# A lower bound for every wave function made of electron pairs in fixed orbitals: the valence electrons of germane

Germane (GeH₄, SMILES [GeH4]). Bond lengths in Å: Ge–H2, Ge–H3, Ge–H4, Ge–H5 1.48. We keep 8 electrons in 8 localized RHF/def2-SVP orbitals, and freeze the other 28. Filled in the mean field: 1 = σ(Ge–H2), 2 = σ(Ge–H3), 3 = σ(Ge–H4), 4 = σ(Ge–H5). Empty: 5 = σ*(Ge–H2), 6 = σ*(Ge–H3), 7 = σ*(Ge–H4), 8 = σ*(Ge–H5). Only h_pp and the Coulomb and exchange integrals are kept, as no others matter below.

H = Σ h_pq E_pq + ½ Σ (pq|rs) (E_pq E_rs − δ_qr E_ps), where E_pq = a†_p↑ a_q↑ + a†_p↓ a_q↓. It is defined by these rounded integrals, in units of 5 millihartree, with h_pq = h_qp and (pq|rs) = (qp|rs) = (rs|pq). Any others are zero.
h11 = −542, h22 = −542, h33 = −542, h44 = −542, h55 = −427, h66 = −427, h77 = −427, h88 = −427
(11|11) = 115, (11|22) = 53, (11|33) = 53, (11|44) = 53, (11|55) = 96, (11|66) = 58, (11|77) = 58, (11|88) = 58, (22|22) = 115, (22|33) = 53, (22|44) = 53, (22|55) = 58, (22|66) = 96, (22|77) = 58, (22|88) = 58, (33|33) = 115, (33|44) = 53, (33|55) = 58, (33|66) = 58, (33|77) = 96, (33|88) = 58, (44|44) = 115, (44|55) = 58, (44|66) = 58, (44|77) = 58, (44|88) = 96, (55|55) = 89, (55|66) = 60, (55|77) = 60, (55|88) = 60, (66|66) = 89, (66|77) = 60, (66|88) = 60, (77|77) = 89, (77|88) = 60, (88|88) = 89
(12|12) = 1, (13|13) = 1, (14|14) = 1, (15|15) = 22, (16|16) = 3, (17|17) = 3, (18|18) = 3, (23|23) = 1, (24|24) = 1, (25|25) = 3, (26|26) = 22, (27|27) = 3, (28|28) = 3, (34|34) = 1, (35|35) = 3, (36|36) = 3, (37|37) = 22, (38|38) = 3, (45|45) = 3, (46|46) = 3, (47|47) = 3, (48|48) = 22, (56|56) = 4, (57|57) = 4, (58|58) = 4, (67|67) = 4, (68|68) = 4, (78|78) = 4

Proved bounds are rounded outwards, the gaps between them come from the printed numbers, and a number after “at most” is rounded up. Means, estimates and other approximate numbers below are rounded one at a time, so a list of them can miss its exact total in the last digit, and one that shows as zero may just be small.

Let E be the lowest energy of 8 electrons among states in which each of these orbitals is either empty or doubly occupied (seniority zero). They include perfect pairing, the antisymmetrized geminal power and pair coupled cluster in these orbitals, so a lower bound on E limits the expectation value of H in any of those wave functions.

## Pairs as hard-core bosons

Let b_p = a_p↓ a_p↑ and N_p = b_p†b_p, which is 0 or 1. The b of different orbitals commute, and b_p b_p† = 1 − N_p. On these states
H = Σ_p (2 h_pp + (pp|pp)) N_p + Σ_{p<q} (4 (pp|qq) − 2 K_pq) N_p N_q + Σ_{p<q} K_pq (b_p†b_q + b_q†b_p),
with K_pq = (pq|pq). Count departures from the mean-field state Φ by x_i = 1 − N_i for its filled orbitals and x_a = N_a for its empty ones. Then the first two sums are
D = −2616 + 339 x1 + 339 x2 + 339 x3 + 339 x4 + 253 x5 + 253 x6 + 253 x7 + 253 x8 + 210 x1x2 + 210 x1x3 + 210 x1x4 − 340 x1x5 − 226 x1x6 − 226 x1x7 − 226 x1x8 + 210 x2x3 + 210 x2x4 − 226 x2x5 − 340 x2x6 − 226 x2x7 − 226 x2x8 + 210 x3x4 − 226 x3x5 − 226 x3x6 − 340 x3x7 − 226 x3x8 − 226 x4x5 − 226 x4x6 − 226 x4x7 − 340 x4x8 + 232 x5x6 + 232 x5x7 + 232 x5x8 + 232 x6x7 + 232 x6x8 + 232 x7x8

## A trial state

Moving a pair from i to a raises D by some Δ. If that were the only excitation, it would have the amplitude −t, with t = K/(Δ/2 + √(Δ²/4 + K²)), and would lower the energy by K t. These are the main ones. Of the 16 excitations with a nonzero K, we keep only the ten with the largest t.

| i → a | K | Δ | t | K t |
| --- | --- | --- | --- | --- |
| 1 → 5 | 22 | 252 | 0.087 | 1.91 |
| 1 → 6 | 3 | 366 | 0.008 | 0.02 |
| 1 → 7 | 3 | 366 | 0.008 | 0.02 |
| 1 → 8 | 3 | 366 | 0.008 | 0.02 |
| 2 → 5 | 3 | 366 | 0.008 | 0.02 |
| 2 → 6 | 22 | 252 | 0.087 | 1.91 |
| 2 → 7 | 3 | 366 | 0.008 | 0.02 |
| 2 → 8 | 3 | 366 | 0.008 | 0.02 |
| 3 → 7 | 22 | 252 | 0.087 | 1.91 |
| 4 → 8 | 22 | 252 | 0.087 | 1.91 |

Tuning the amplitudes numerically for the lowest energy gives
ψ = exp(−0.09 b5†b1 − 0.01 b6†b1 − 0.01 b7†b1 − 0.01 b8†b1 − 0.01 b5†b2 − 0.09 b6†b2 − 0.01 b7†b2 − 0.01 b8†b2 − 0.09 b7†b3 − 0.09 b8†b4) Φ.
Summing exactly over its 41 configurations gives ⟨x⟩ ≈ (0.008, 0.008, 0.008, 0.008, 0.008, 0.008, 0.008, 0.008). D has the mean −2607.689 and the hops −16.008, both rounded up, so E ≤ −2623.69.

## A nearly linear bound on D

The squares will need a positive multiple of each x, so first get rid of most of D's products. They are large, but they are nearly those of the square of the total charge. With y_i = −x_i and y_a = x_a, the sum Σ y is zero, so we may subtract (Σ λ_p y_p)(Σ y). That takes λ_p + λ_q from the coefficient of each y_p y_q, and λ_p from that of x_p, as x² = x. If every y_p y_q had the same coefficient, taking each λ to be half of it would remove them all. In general we tune the λ numerically for the best final bound, together with the bounds on the products that remain. That tuning allows the square of any combination of the b, or of the b†, and not only the simpler squares in the next section. Tuning the λ, with general squares and nothing rounded, reaches a lower bound of about −2624.42 (computed, not proved). With
λ = (107, 107, 107, 107, 119, 119, 119, 119),
D = −2616 + 232 x1 + 232 x2 + 232 x3 + 232 x4 + 134 x5 + 134 x6 + 134 x7 + 134 x8 − 4 x1x2 − 4 x1x3 − 4 x1x4 − 114 x1x5 − 4 x2x3 − 4 x2x4 − 114 x2x6 − 4 x3x4 − 114 x3x7 − 114 x4x8 − 6 x5x6 − 6 x5x7 − 6 x5x8 − 6 x6x7 − 6 x6x8 − 6 x7x8
Drop the positive products. Bound each negative one by its own x, using x_p (1 − x_q) ≥ 0:
−4 x1x2 ≥ −4 x1, −4 x1x3 ≥ −4 x3, −4 x1x4 ≥ −4 x4, −114 x1x5 ≥ −57 x1 − 57 x5, −4 x2x3 ≥ −4 x2, −4 x2x4 ≥ −4 x2, −114 x2x6 ≥ −57 x2 − 57 x6, −4 x3x4 ≥ −4 x3, −114 x3x7 ≥ −57 x3 − 57 x7, −114 x4x8 ≥ −57 x4 − 57 x8, −6 x5x6 ≥ −3 x5 − 3 x6, −6 x5x7 ≥ −3 x5 − 3 x7, −6 x5x8 ≥ −3 x5 − 3 x8, −6 x6x7 ≥ −3 x6 − 3 x7, −6 x6x8 ≥ −3 x6 − 3 x8, −6 x7x8 ≥ −3 x7 − 3 x8
That leaves
D ≥ −2616 + 171 x1 + 167 x2 + 167 x3 + 171 x4 + 68 x5 + 68 x6 + 68 x7 + 68 x8

## Squares that vanish to first order

To first order in its amplitudes, a state like ψ is annihilated by B_i = b_i† + Σ_a t_ia b_a† and by B_a = b_a + Σ_i t_ia b_i. Subtract Σ z_p B_p†B_p from H. That removes the hop between i and a exactly if t_ia = K_ia/(z_i + z_a). The squares of the B also contain z_p x_p + r_p (1 − x_p), where r_p = Σ_q z_q t_pq², which we round up, and the r are what lowers the bound. A hop c between two filled or two empty orbitals becomes a square when |c| (x_p + x_q) is added, so that is taken from the x too. The z should be as large as all this allows. Subtracting μ Σ y trades the filled orbitals' coefficients against the empty ones'. The numerically tuned value μ = −54 leaves room for
z = (116, 112, 112, 116, 112.1, 112.1, 112.1, 112.1)
B1 = b1† + (22/228.1) b5† + (3/228.1) b6† + (3/228.1) b7† + (3/228.1) b8†
B2 = b2† + (3/224.1) b5† + (22/224.1) b6† + (3/224.1) b7† + (3/224.1) b8†
B3 = b3† + (3/224.1) b5† + (3/224.1) b6† + (22/224.1) b7† + (3/224.1) b8†
B4 = b4† + (3/228.1) b5† + (3/228.1) b6† + (3/228.1) b7† + (22/228.1) b8†
B5 = b5 + (22/228.1) b1 + (3/224.1) b2 + (3/224.1) b3 + (3/228.1) b4
B6 = b6 + (3/228.1) b1 + (22/224.1) b2 + (3/224.1) b3 + (3/228.1) b4
B7 = b7 + (3/228.1) b1 + (3/224.1) b2 + (22/224.1) b3 + (3/228.1) b4
B8 = b8 + (3/228.1) b1 + (3/224.1) b2 + (3/224.1) b3 + (22/228.1) b4

The squares' cross terms also change the hops between two filled or two empty orbitals, to c = K_pq − Σ_s z_s t_ps t_qs. The table below adds up their unrounded sizes for each orbital, and rounds up. The c are about
0.67 for 1–2, 0.67 for 1–3, 0.68 for 1–4, 0.67 for 2–3, 0.67 for 2–4, 0.67 for 3–4, 3.67 for 5–6, 3.67 for 5–7, 3.67 for 5–8, 3.67 for 6–7, 3.67 for 6–8, 3.67 for 7–8

| orbital | coefficient of x, with μ | z | r | sizes of its leftover hops | what is left |
| --- | --- | --- | --- | --- | --- |
| 1 | 117 | 116 | 1.101 | 2.02 | 0.081 |
| 2 | 113 | 112 | 1.141 | 2.01 | 0.131 |
| 3 | 113 | 112 | 1.141 | 2.01 | 0.131 |
| 4 | 117 | 116 | 1.101 | 2.02 | 0.081 |
| 5 | 122 | 112.1 | 1.14 | 11 | 0.04 |
| 6 | 122 | 112.1 | 1.14 | 11 | 0.04 |
| 7 | 122 | 112.1 | 1.14 | 11 | 0.04 |
| 8 | 122 | 112.1 | 1.14 | 11 | 0.04 |

No leftover is negative. Hence E ≥ −2616 − 1.101 − 1.141 − 1.141 − 1.101 − 1.14 − 1.14 − 1.14 − 1.14 = −2625.044.

The lower bound is at most 1.36 below the upper bound. Evaluating each nonnegative part in ψ shows where that slack lies.

| part | slack |
| --- | --- |
| the squares for the filled orbitals | 0.15 |
| the squares for the empty orbitals | 0.15 |
| the squares for the leftover hops | 0.48 |
| the products that were dropped or bounded | 0.55 |
| the leftover terms in x, and rounding | 0.01 |
| rounding of the total and of the rows above | 0.02 |

## Putting the other hops to work

A hop K between two filled or two empty orbitals was paid for by the plain square of b_p + b_q or its adjoint, which doesn't vanish on ψ. Use the square of B_p + B_q instead. It pays for part of the main hops as well, and should win back up to about K Σ_s (t_ps + t_qs)².

| hop | K | estimated gain |
| --- | --- | --- |
| 1–2 | 1 | 0.03 |
| 1–3 | 1 | 0.03 |
| 1–4 | 1 | 0.03 |
| 2–3 | 1 | 0.03 |
| 2–4 | 1 | 0.03 |
| 3–4 | 1 | 0.03 |
| 5–6 | 4 | 0.10 |
| 5–7 | 4 | 0.10 |
| 5–8 | 4 | 0.10 |
| 6–7 | 4 | 0.11 |
| 6–8 | 4 | 0.10 |
| 7–8 | 4 | 0.10 |

Do this for 1–2, 1–3, 1–4, 2–3, 2–4, 3–4, 5–6, 5–7, 5–8, 6–7, 6–8 and 7–8. So subtract Σ Z_pq B_p†B_q, where the matrix Z has z on its diagonal and these K off it, and is positive definite. The amplitudes must now solve Σ_j Z_ij t_ja + Σ_b t_ib Z_ba = K_ia, and r_p = Σ t_pq Z_qs t_sp. With μ = −50, take
z = (121.1, 117.1, 117.1, 121.1, 118.2, 118.2, 118.2, 118.2)
B1 = b1† + 0.0913 b5† + 0.0102 b6† + 0.0102 b7† + 0.0102 b8†
B2 = b2† + 0.0103 b5† + 0.0928 b6† + 0.0103 b7† + 0.0103 b8†
B3 = b3† + 0.0103 b5† + 0.0103 b6† + 0.0928 b7† + 0.0103 b8†
B4 = b4† + 0.0102 b5† + 0.0102 b6† + 0.0102 b7† + 0.0913 b8†
B5 = b5 + 0.0913 b1 + 0.0103 b2 + 0.0103 b3 + 0.0102 b4
B6 = b6 + 0.0102 b1 + 0.0928 b2 + 0.0103 b3 + 0.0102 b4
B7 = b7 + 0.0102 b1 + 0.0103 b2 + 0.0928 b3 + 0.0102 b4
B8 = b8 + 0.0102 b1 + 0.0103 b2 + 0.0103 b3 + 0.0913 b4

The squares' cross terms also change the hops between two filled or two empty orbitals, to c = K_pq − Z_pq − Σ t_ps Z_su t_uq. The table below adds up their unrounded sizes for each orbital, and rounds up. The c are about
−0.30 for 1–2, −0.30 for 1–3, −0.30 for 1–4, −0.30 for 2–3, −0.30 for 2–4, −0.30 for 3–4, −0.26 for 5–6, −0.26 for 5–7, −0.26 for 5–8, −0.26 for 6–7, −0.26 for 6–8, −0.26 for 7–8

| orbital | coefficient of x, with μ | z | r | sizes of its leftover hops | what is left |
| --- | --- | --- | --- | --- | --- |
| 1 | 121 | 121.1 | 1.048 | 0.9 | 0.048 |
| 2 | 117 | 117.1 | 1.082 | 0.91 | 0.072 |
| 3 | 117 | 117.1 | 1.082 | 0.91 | 0.072 |
| 4 | 121 | 121.1 | 1.048 | 0.9 | 0.048 |
| 5 | 118 | 118.2 | 1.054 | 0.79 | 0.064 |
| 6 | 118 | 118.2 | 1.053 | 0.79 | 0.063 |
| 7 | 118 | 118.2 | 1.053 | 0.79 | 0.063 |
| 8 | 118 | 118.2 | 1.054 | 0.79 | 0.064 |

No leftover is negative. Rounding the amplitudes leaves hops between filled and empty orbitals whose sizes add up to at most 0.091. Hence E ≥ −2616 − 1.048 − 1.082 − 1.082 − 1.048 − 1.054 − 1.053 − 1.053 − 1.054 − 0.091 = −2624.565.

The lower bound is at most 0.88 below the upper bound. Evaluating each nonnegative part in ψ shows where that slack lies.

| part | slack |
| --- | --- |
| the squares for the filled orbitals | 0.08 |
| the squares for the empty orbitals | 0.08 |
| the squares for the leftover hops | 0.05 |
| the products that were dropped or bounded | 0.55 |
| the leftover terms in x, and rounding | 0.10 |
| rounding of the total and of the rows above | 0.02 |

## Testing a natural-orbital functional

Piris's functional PNOF7 prescribes the means of x_p x_q and b_p†b_q directly, without a wave function. Pair the orbitals as 1–5, 2–6, 3–7 and 4–8, and let φ_p = √(⟨x_p⟩(1 − ⟨x_p⟩)). The two orbitals of a pair are excited together, with ⟨b_i†b_a⟩ = −φ_i. Orbitals of different pairs are excited independently, and yet have ⟨b_p†b_q⟩ = −φ_p φ_q. With ⟨x⟩ = 0.01, 0.01, 0.01 and 0.01 for the pairs, which is near its minimum, and 0 for any other orbital, its energy is about −2624.74. That is below the bound, so no paired state has these means, and some part of the proof must be negative for them.

| part | value for PNOF7 |
| --- | --- |
| the squares for the filled orbitals | −0.28 |
| the squares for the empty orbitals | −0.72 |
| the squares for the leftover hops | 0.13 |
| the products that were dropped or bounded | 0.59 |
| the leftover terms in x, and rounding | 0.10 |

## Result

So, rounding outwards, −2624.57 ≤ E ≤ −2623.69 is proved for this Hamiltonian. The window is 0.88 wide (about 4.4 millihartree), against the 7.69 by which the upper bound lies below the mean-field determinant. Diagonalizing in floating point gives E ≈ −2623.84, which isn't part of the proof.

# The same method for the valence electrons of germane with its Ge–H2, Ge–H3, Ge–H4 and Ge–H5 bonds stretched to 1.95 Å

Germane (GeH₄, SMILES [GeH4]), with its Ge–H2, Ge–H3, Ge–H4 and Ge–H5 bonds stretched from 1.48 to 1.95 Å. We keep 8 electrons in 8 localized RHF/def2-SVP orbitals, and freeze the other 28. Filled in the mean field: 1 = σ(Ge–H2), 2 = σ(Ge–H3), 3 = σ(Ge–H4), 4 = σ(Ge–H5). Empty: 5 = σ*(Ge–H2), 6 = σ*(Ge–H3), 7 = σ*(Ge–H4), 8 = σ*(Ge–H5). Only h_pp and the Coulomb and exchange integrals are kept, as no others matter below.

H = Σ h_pq E_pq + ½ Σ (pq|rs) (E_pq E_rs − δ_qr E_ps), where E_pq = a†_p↑ a_q↑ + a†_p↓ a_q↓. It is defined by these rounded integrals, in units of 5 millihartree, with h_pq = h_qp and (pq|rs) = (qp|rs) = (rs|pq). Any others are zero.
h11 = −462, h22 = −462, h33 = −462, h44 = −462, h55 = −400, h66 = −400, h77 = −400, h88 = −400
(11|11) = 97, (11|22) = 45, (11|33) = 45, (11|44) = 45, (11|55) = 87, (11|66) = 50, (11|77) = 50, (11|88) = 50, (22|22) = 97, (22|33) = 45, (22|44) = 45, (22|55) = 50, (22|66) = 87, (22|77) = 50, (22|88) = 50, (33|33) = 97, (33|44) = 45, (33|55) = 50, (33|66) = 50, (33|77) = 87, (33|88) = 50, (44|44) = 97, (44|55) = 50, (44|66) = 50, (44|77) = 50, (44|88) = 87, (55|55) = 85, (55|66) = 52, (55|77) = 52, (55|88) = 52, (66|66) = 85, (66|77) = 52, (66|88) = 52, (77|77) = 85, (77|88) = 52, (88|88) = 85
(12|12) = 1, (13|13) = 1, (14|14) = 1, (15|15) = 24, (16|16) = 3, (17|17) = 3, (18|18) = 3, (23|23) = 1, (24|24) = 1, (25|25) = 3, (26|26) = 24, (27|27) = 3, (28|28) = 3, (34|34) = 1, (35|35) = 3, (36|36) = 3, (37|37) = 24, (38|38) = 3, (45|45) = 3, (46|46) = 3, (47|47) = 3, (48|48) = 24, (56|56) = 3, (57|57) = 3, (58|58) = 3, (67|67) = 3, (68|68) = 3, (78|78) = 3

Let E be the lowest energy of 8 electrons among states in which each of these orbitals is either empty or doubly occupied (seniority zero).

## Pairs as hard-core bosons

On these states
H = Σ_p (2 h_pp + (pp|pp)) N_p + Σ_{p<q} (4 (pp|qq) − 2 K_pq) N_p N_q + Σ_{p<q} K_pq (b_p†b_q + b_q†b_p),
with K_pq = (pq|pq). Count departures from the mean-field state Φ by x_i = 1 − N_i for its filled orbitals and x_a = N_a for its empty ones. Then the first two sums are
D = −2240 + 293 x1 + 293 x2 + 293 x3 + 293 x4 + 167 x5 + 167 x6 + 167 x7 + 167 x8 + 178 x1x2 + 178 x1x3 + 178 x1x4 − 300 x1x5 − 194 x1x6 − 194 x1x7 − 194 x1x8 + 178 x2x3 + 178 x2x4 − 194 x2x5 − 300 x2x6 − 194 x2x7 − 194 x2x8 + 178 x3x4 − 194 x3x5 − 194 x3x6 − 300 x3x7 − 194 x3x8 − 194 x4x5 − 194 x4x6 − 194 x4x7 − 300 x4x8 + 202 x5x6 + 202 x5x7 + 202 x5x8 + 202 x6x7 + 202 x6x8 + 202 x7x8

## A trial state

Of the 16 excitations with a nonzero K, we keep only the ten with the largest t.

| i → a | K | Δ | t | K t |
| --- | --- | --- | --- | --- |
| 1 → 5 | 24 | 160 | 0.1468 | 3.52 |
| 1 → 6 | 3 | 266 | 0.011 | 0.03 |
| 1 → 7 | 3 | 266 | 0.011 | 0.03 |
| 1 → 8 | 3 | 266 | 0.011 | 0.03 |
| 2 → 5 | 3 | 266 | 0.011 | 0.03 |
| 2 → 6 | 24 | 160 | 0.1468 | 3.52 |
| 2 → 7 | 3 | 266 | 0.011 | 0.03 |
| 2 → 8 | 3 | 266 | 0.011 | 0.03 |
| 3 → 7 | 24 | 160 | 0.1468 | 3.52 |
| 4 → 8 | 24 | 160 | 0.1468 | 3.52 |

Tuning the amplitudes numerically for the lowest energy gives
ψ = exp(−0.15 b5†b1 − 0.01 b6†b1 − 0.01 b7†b1 − 0.01 b8†b1 − 0.01 b5†b2 − 0.15 b6†b2 − 0.01 b7†b2 − 0.01 b8†b2 − 0.15 b7†b3 − 0.15 b8†b4) Φ.
Summing exactly over its 41 configurations gives ⟨x⟩ ≈ (0.022, 0.022, 0.022, 0.022, 0.022, 0.022, 0.022, 0.022). D has the mean −2225.7899 and the hops −28.4406, both rounded up, so E ≤ −2254.23.

## A nearly linear bound on D

With y_i = −x_i and y_a = x_a, the sum Σ y is zero, so we may subtract (Σ λ_p y_p)(Σ y). Tuning the λ, with general squares and nothing rounded, reaches a lower bound of about −2255.65 (computed, not proved). With
λ = (91, 91, 91, 91, 103, 103, 103, 103),
D = −2240 + 202 x1 + 202 x2 + 202 x3 + 202 x4 + 64 x5 + 64 x6 + 64 x7 + 64 x8 − 4 x1x2 − 4 x1x3 − 4 x1x4 − 106 x1x5 − 4 x2x3 − 4 x2x4 − 106 x2x6 − 4 x3x4 − 106 x3x7 − 106 x4x8 − 4 x5x6 − 4 x5x7 − 4 x5x8 − 4 x6x7 − 4 x6x8 − 4 x7x8
Drop the positive products. Bound each negative one by its own x, using x_p (1 − x_q) ≥ 0:
−4 x1x2 ≥ −4 x2, −4 x1x3 ≥ −4 x1, −4 x1x4 ≥ −4 x4, −106 x1x5 ≥ −53 x1 − 53 x5, −4 x2x3 ≥ −4 x3, −4 x2x4 ≥ −4 x2, −106 x2x6 ≥ −53 x2 − 53 x6, −4 x3x4 ≥ −4 x4, −106 x3x7 ≥ −53 x3 − 53 x7, −106 x4x8 ≥ −53 x4 − 53 x8, −4 x5x6 ≥ −4 x6, −4 x5x7 ≥ −4 x7, −4 x5x8 ≥ −4 x5, −4 x6x7 ≥ −4 x7, −4 x6x8 ≥ −4 x8, −4 x7x8 ≥ −4 x8
That leaves
D ≥ −2240 + 145 x1 + 141 x2 + 145 x3 + 141 x4 + 7 x5 + 7 x6 + 3 x7 + 3 x8

## Squares that vanish to first order

Subtract Σ z_p B_p†B_p from H. That removes the hop between i and a exactly if t_ia = K_ia/(z_i + z_a). The numerically tuned value μ = −72 leaves room for
z = (73.6, 69.8, 73.6, 69.8, 73.6, 73.6, 69.8, 69.8)
B1 = b1† + (24/147.2) b5† + (3/147.2) b6† + (3/143.4) b7† + (3/143.4) b8†
B2 = b2† + (3/143.4) b5† + (24/143.4) b6† + (3/139.6) b7† + (3/139.6) b8†
B3 = b3† + (3/147.2) b5† + (3/147.2) b6† + (24/143.4) b7† + (3/143.4) b8†
B4 = b4† + (3/143.4) b5† + (3/143.4) b6† + (3/139.6) b7† + (24/139.6) b8†
B5 = b5 + (24/147.2) b1 + (3/143.4) b2 + (3/147.2) b3 + (3/143.4) b4
B6 = b6 + (3/147.2) b1 + (24/143.4) b2 + (3/147.2) b3 + (3/143.4) b4
B7 = b7 + (3/143.4) b1 + (3/139.6) b2 + (24/143.4) b3 + (3/139.6) b4
B8 = b8 + (3/143.4) b1 + (3/139.6) b2 + (3/143.4) b3 + (24/139.6) b4

The squares' cross terms also change the hops between two filled or two empty orbitals, to c = K_pq − Σ_s z_s t_ps t_qs. The table below adds up their unrounded sizes for each orbital, and rounds up. The c are about
0.44 for 1–2, 0.45 for 1–3, 0.44 for 1–4, 0.44 for 2–3, 0.42 for 2–4, 0.44 for 3–4, 2.45 for 5–6, 2.44 for 5–7, 2.44 for 5–8, 2.44 for 6–7, 2.44 for 6–8, 2.42 for 7–8

| orbital | coefficient of x, with μ | z | r | sizes of its leftover hops | what is left |
| --- | --- | --- | --- | --- | --- |
| 1 | 73 | 73.6 | 2.049 | 1.33 | 0.119 |
| 2 | 69 | 69.8 | 2.159 | 1.3 | 0.059 |
| 3 | 73 | 73.6 | 2.047 | 1.33 | 0.117 |
| 4 | 69 | 69.8 | 2.16 | 1.3 | 0.06 |
| 5 | 79 | 73.6 | 2.049 | 7.33 | 0.119 |
| 6 | 79 | 73.6 | 2.047 | 7.33 | 0.117 |
| 7 | 75 | 69.8 | 2.159 | 7.3 | 0.059 |
| 8 | 75 | 69.8 | 2.16 | 7.3 | 0.06 |

No leftover is negative. Hence E ≥ −2240 − 2.049 − 2.159 − 2.047 − 2.16 − 2.049 − 2.047 − 2.159 − 2.16 = −2256.83.

The lower bound is at most 2.60 below the upper bound.

| part | slack |
| --- | --- |
| the squares for the filled orbitals | 0.33 |
| the squares for the empty orbitals | 0.33 |
| the squares for the leftover hops | 0.82 |
| the products that were dropped or bounded | 1.10 |
| the leftover terms in x, and rounding | 0.02 |

## Putting the other hops to work

A hop K between two filled or two empty orbitals was paid for by the plain square of b_p + b_q or its adjoint, which doesn't vanish on ψ. Use the square of B_p + B_q instead.

| hop | K | estimated gain |
| --- | --- | --- |
| 1–2 | 1 | 0.07 |
| 1–3 | 1 | 0.07 |
| 1–4 | 1 | 0.07 |
| 2–3 | 1 | 0.07 |
| 2–4 | 1 | 0.08 |
| 3–4 | 1 | 0.08 |
| 5–6 | 3 | 0.22 |
| 5–7 | 3 | 0.22 |
| 5–8 | 3 | 0.22 |
| 6–7 | 3 | 0.22 |
| 6–8 | 3 | 0.23 |
| 7–8 | 3 | 0.23 |

Do this for 1–2, 1–3, 1–4, 2–3, 2–4, 3–4, 5–6, 5–7, 5–8, 6–7, 6–8 and 7–8. So subtract Σ Z_pq B_p†B_q, where the matrix Z has z on its diagonal and these K off it, and is positive definite. The amplitudes must now solve Σ_j Z_ij t_ja + Σ_b t_ib Z_ba = K_ia, and r_p = Σ t_pq Z_qs t_sp. With μ = −69, take
z = (76.4, 72.4, 76.4, 72.4, 76.6, 76.6, 72.6, 72.6)
B1 = b1† + 0.1557 b5† + 0.0147 b6† + 0.0151 b7† + 0.0151 b8†
B2 = b2† + 0.0151 b5† + 0.1599 b6† + 0.0154 b7† + 0.0154 b8†
B3 = b3† + 0.0147 b5† + 0.0147 b6† + 0.1599 b7† + 0.015 b8†
B4 = b4† + 0.015 b5† + 0.0149 b6† + 0.0154 b7† + 0.1643 b8†
B5 = b5 + 0.1557 b1 + 0.0151 b2 + 0.0147 b3 + 0.015 b4
B6 = b6 + 0.0147 b1 + 0.1599 b2 + 0.0147 b3 + 0.0149 b4
B7 = b7 + 0.0151 b1 + 0.0154 b2 + 0.1599 b3 + 0.0154 b4
B8 = b8 + 0.0151 b1 + 0.0154 b2 + 0.015 b3 + 0.1643 b4

The squares' cross terms also change the hops between two filled or two empty orbitals, to c = K_pq − Z_pq − Σ t_ps Z_su t_uq. The table below adds up their unrounded sizes for each orbital, and rounds up. The c are about
−0.50 for 1–2, −0.49 for 1–3, −0.50 for 1–4, −0.50 for 2–3, −0.51 for 2–4, −0.50 for 3–4, −0.42 for 5–6, −0.43 for 5–7, −0.43 for 5–8, −0.43 for 6–7, −0.43 for 6–8, −0.44 for 7–8

| orbital | coefficient of x, with μ | z | r | sizes of its leftover hops | what is left |
| --- | --- | --- | --- | --- | --- |
| 1 | 76 | 76.4 | 1.953 | 1.5 | 0.053 |
| 2 | 72 | 72.4 | 2.059 | 1.52 | 0.139 |
| 3 | 76 | 76.4 | 1.953 | 1.5 | 0.053 |
| 4 | 72 | 72.4 | 2.061 | 1.53 | 0.131 |
| 5 | 76 | 76.6 | 1.917 | 1.28 | 0.037 |
| 6 | 76 | 76.6 | 1.916 | 1.28 | 0.036 |
| 7 | 72 | 72.6 | 2.022 | 1.3 | 0.122 |
| 8 | 72 | 72.6 | 2.023 | 1.3 | 0.123 |

No leftover is negative. Rounding the amplitudes leaves hops between filled and empty orbitals whose sizes add up to at most 0.07. Hence E ≥ −2240 − 1.953 − 2.059 − 1.953 − 2.061 − 1.917 − 1.916 − 2.022 − 2.023 − 0.07 = −2255.974.

The lower bound is at most 1.75 below the upper bound.

| part | slack |
| --- | --- |
| the squares for the filled orbitals | 0.15 |
| the squares for the empty orbitals | 0.16 |
| the squares for the leftover hops | 0.23 |
| the products that were dropped or bounded | 1.10 |
| the leftover terms in x, and rounding | 0.10 |
| rounding of the total and of the rows above | 0.01 |

## Testing a natural-orbital functional

Piris's functional PNOF7 prescribes the means of x_p x_q and b_p†b_q directly, without a wave function. Pair the orbitals as 1–5, 2–6, 3–7 and 4–8, and let φ_p = √(⟨x_p⟩(1 − ⟨x_p⟩)). With ⟨x⟩ = 0.03, 0.03, 0.03 and 0.03 for the pairs, which is near its minimum, and 0 for any other orbital, its energy is about −2257.09. That is below the bound, so no paired state has these means, and some part of the proof must be negative for them.

| part | value for PNOF7 |
| --- | --- |
| the squares for the filled orbitals | −1.14 |
| the squares for the empty orbitals | −2.13 |
| the squares for the leftover hops | 0.66 |
| the products that were dropped or bounded | 1.40 |
| the leftover terms in x, and rounding | 0.10 |
| rounding of the total and of the rows above | −0.01 |

## Result

So, rounding outwards, −2255.98 ≤ E ≤ −2254.23 is proved for this Hamiltonian. The window is 1.75 wide (about 8.8 millihartree), against the 14.23 by which the upper bound lies below the mean-field determinant. Diagonalizing in floating point gives E ≈ −2254.37, which isn't part of the proof.